Stacking of close-packed layers, with V₂, V₃, V₄ and V₅

An infinite stack of close-packed layers has each layer in position A, B or C, unlike the one below. Let δₖ be 1 if layers i − k and i have the same position, and 0 otherwise. The energy is the sum over i of w = V₂δ₂ + V₃δ₃ + V₄δ₄ + V₅δ₅. Bound the least energy per layer, E₀, over all sequences, for (V₂, V₃, V₄, V₅) = (2, 3, −1, −2), (−4, −2, 2, 1) and (6, 2, −1, 4).

Call a layer h if its two neighbours have the same position, and c otherwise. Then δ₂ = 1 after h, δ₃ = 1 after cc, δ₄ = 1 after chc, hch or hhh and δ₅ = 1 after ccch, cchh, chhc, hccc or hhcc. A sequence is a walk v → v′ on 8 states, the last three symbols, and w(x) is the cost of appending x. For any function u, u(v′) − u(v) telescopes, so E₀ ≥ min [w + u(v′) − u(v)] over all steps. Any cycle's mean cost is an upper bound, and the best u reaches the minimum mean cycle.

For (2, 3, −1, −2), no step is cheaper than appending c to chh, so E₀ ≥ −2. Howard's policy iteration chooses one step p from each state, at first the cheapest. It keeps the best cycle, reroutes the states that miss it, and solves u(v) = w − (cycle mean) + u(v′) along p. The next round takes the steps of least w + u(v′). The table gives each round's p, after rerouting, and its u.

v | w(c) | w(h) | p₁ | u₁ | p₂ | u₂ | p₃ | u₃
ccc | 3 | 0 | h | −1 | h | −1 | h | −2
cch | −1 | 0 | c | −1 | c | −1 | h | −2
chc | 3 | 1 | h | 0 | h | 0 | h | 0
chh | −2 | 1 | c | −1 | c | −2 | c | −2
hcc | 1 | 2 | c | 0 | c | 0 | c | −1
hch | −1 | 2 | c | −1 | c | −1 | c | −1
hhc | 1 | 1 | c | 1 | h | 0 | h | 0
hhh | 0 | 1 | c | 1 | c | 0 | c | 0

Gaps are relative to the full range of the energy per layer, from the minimum to the maximum mean cycle, 3.
Round 1: repeating (hc) = 4H gives E₀ ≤ 0. The worst step, hhc → hch, gives E₀ ≥ 1 − 1 − 1 = −1, a gap of 33%.
Round 2: repeating (hc) = 4H gives E₀ ≤ 0. The worst step, cch → chh, gives E₀ ≥ −2 + 1 = −1, a gap of 33%.
Round 3: repeating (hc) = 4H gives E₀ ≤ 0. Take u = u₃. Then no excess Δ = w + u(v′) − u(v) is negative:

v | u | Δ(c) | Δ(h)
ccc | −2 | 3 | 0
cch | −2 | 1 | 0
chc | 0 | 2 | 0
chh | −2 | 0 | 3
hcc | −1 | 0 | 1
hch | −1 | 0 | 1
hhc | 0 | 0 | 0
hhh | 0 | 0 | 1

Δ vanishes along hch → chc → hch, which repeats (ch), the polytype 4H with layers ABCB, so E₀ = (V₂ + 2V₄)/2 = 0. The only other such cycle, (ccchh) = 5H, shares no state with it, so there is no residual entropy. Now vary V₃ alone. As E₀ is concave, certificates at the crossings and limits (not shown) prove the whole table.

a ground state | E₀ | range
(c) = 3C | V₃ | V₃ ≤ −2
(ccchh) = 5H | (2V₃ − 6)/5 | −2 ≤ V₃ ≤ 3
(ch) = 4H | 0 | V₃ ≥ 3

For (−4, −2, 2, 1), no step is cheaper than appending h to hcc, so E₀ ≥ −4.

v | w(c) | w(h) | p₁ | u₁
ccc | −2 | −3 | h | −2
cch | 2 | −3 | h | −1
chc | −2 | −2 | c | −3
chh | 1 | −2 | h | 0
hcc | −1 | −4 | h | −3
hch | 2 | −4 | h | −2
hhc | −1 | −2 | h | −2
hhh | 0 | −2 | h | 0

Round 1: repeating (h) = 2H gives E₀ ≤ −2. Take u = u₁. Then no excess Δ = w + u(v′) − u(v) + 2 is negative:

v | u | Δ(c) | Δ(h)
ccc | −2 | 0 | 0
cch | −1 | 2 | 0
chc | −3 | 0 | 1
chh | 0 | 1 | 0
hcc | −3 | 2 | 0
hch | −2 | 3 | 0
hhc | −2 | 0 | 0
hhh | 0 | 0 | 0

Δ vanishes along ccc → ccc, which repeats (c), the polytype 3C with layers ABC, so E₀ = V₃ = −2. Other cycles, such as (h) = 2H, (chhh) = 8H and (cchhh) = 10H, have no excess either. In all, 9 steps on 7 states lie on such cycles. The largest eigenvalue of their adjacency matrix is the root 1.4971 of x⁵ − x⁴ − x − 1, whose logarithm, 0.404, is the residual entropy per layer. Now vary V₅ alone.

a ground state | E₀ | range
(ccchh) = 5H | (5V₅ − 12)/5 | V₅ ≤ −2/5
(cchh) = 12R | (3V₅ − 10)/4 | −2/5 ≤ V₅ ≤ 2/7
(cchhh) = 10H | (2V₅ − 12)/5 | 2/7 ≤ V₅ ≤ 1
(c) = 3C | −2 | V₅ ≥ 1

For (6, 2, −1, 4), no step is cheaper than appending c to cch, so E₀ ≥ −1.

v | w(c) | w(h) | p₁ | u₁ | p₂ | u₂
ccc | 2 | 10 | c | 0 | c | 0
cch | −1 | 10 | c | 1 | c | 1
chc | 2 | 5 | c | 4 | c | 4
chh | 4 | 5 | c | 6 | h | 5
hcc | 6 | 6 | c | 4 | c | 4
hch | −1 | 6 | c | 1 | c | 1
hhc | 6 | 5 | h | 4 | h | 4
hhh | 0 | 5 | c | 2 | c | 2

Gaps are relative to the full range, 26/5.
Round 1: repeating (c) = 3C gives E₀ ≤ 2. The worst step, chh → hhh, gives E₀ ≥ 5 + 2 − 6 = 1, a gap of 19%.
Round 2: repeating (c) = 3C gives E₀ ≤ 2. Take u = u₂. Then no excess Δ = w + u(v′) − u(v) − 2 is negative:

v | u | Δ(c) | Δ(h)
ccc | 0 | 0 | 9
cch | 1 | 0 | 12
chc | 4 | 0 | 0
chh | 5 | 1 | 0
hcc | 4 | 0 | 1
hch | 1 | 0 | 8
hhc | 4 | 4 | 0
hhh | 2 | 0 | 3

Δ vanishes along ccc → ccc, which repeats (c), the polytype 3C with layers ABC, so E₀ = V₃ = 2. The only other such cycle, (ch) = 4H, shares no state with it, so there is no residual entropy. Now vary V₅ alone.

a ground state | E₀ | range
(ccchh) = 5H | (16 + 5V₅)/5 | V₅ ≤ −19/10
(ccch) = 8H | (9 + 2V₅)/4 | −19/10 ≤ V₅ ≤ −1/2
(c) = 3C | 2 | V₅ ≥ −1/2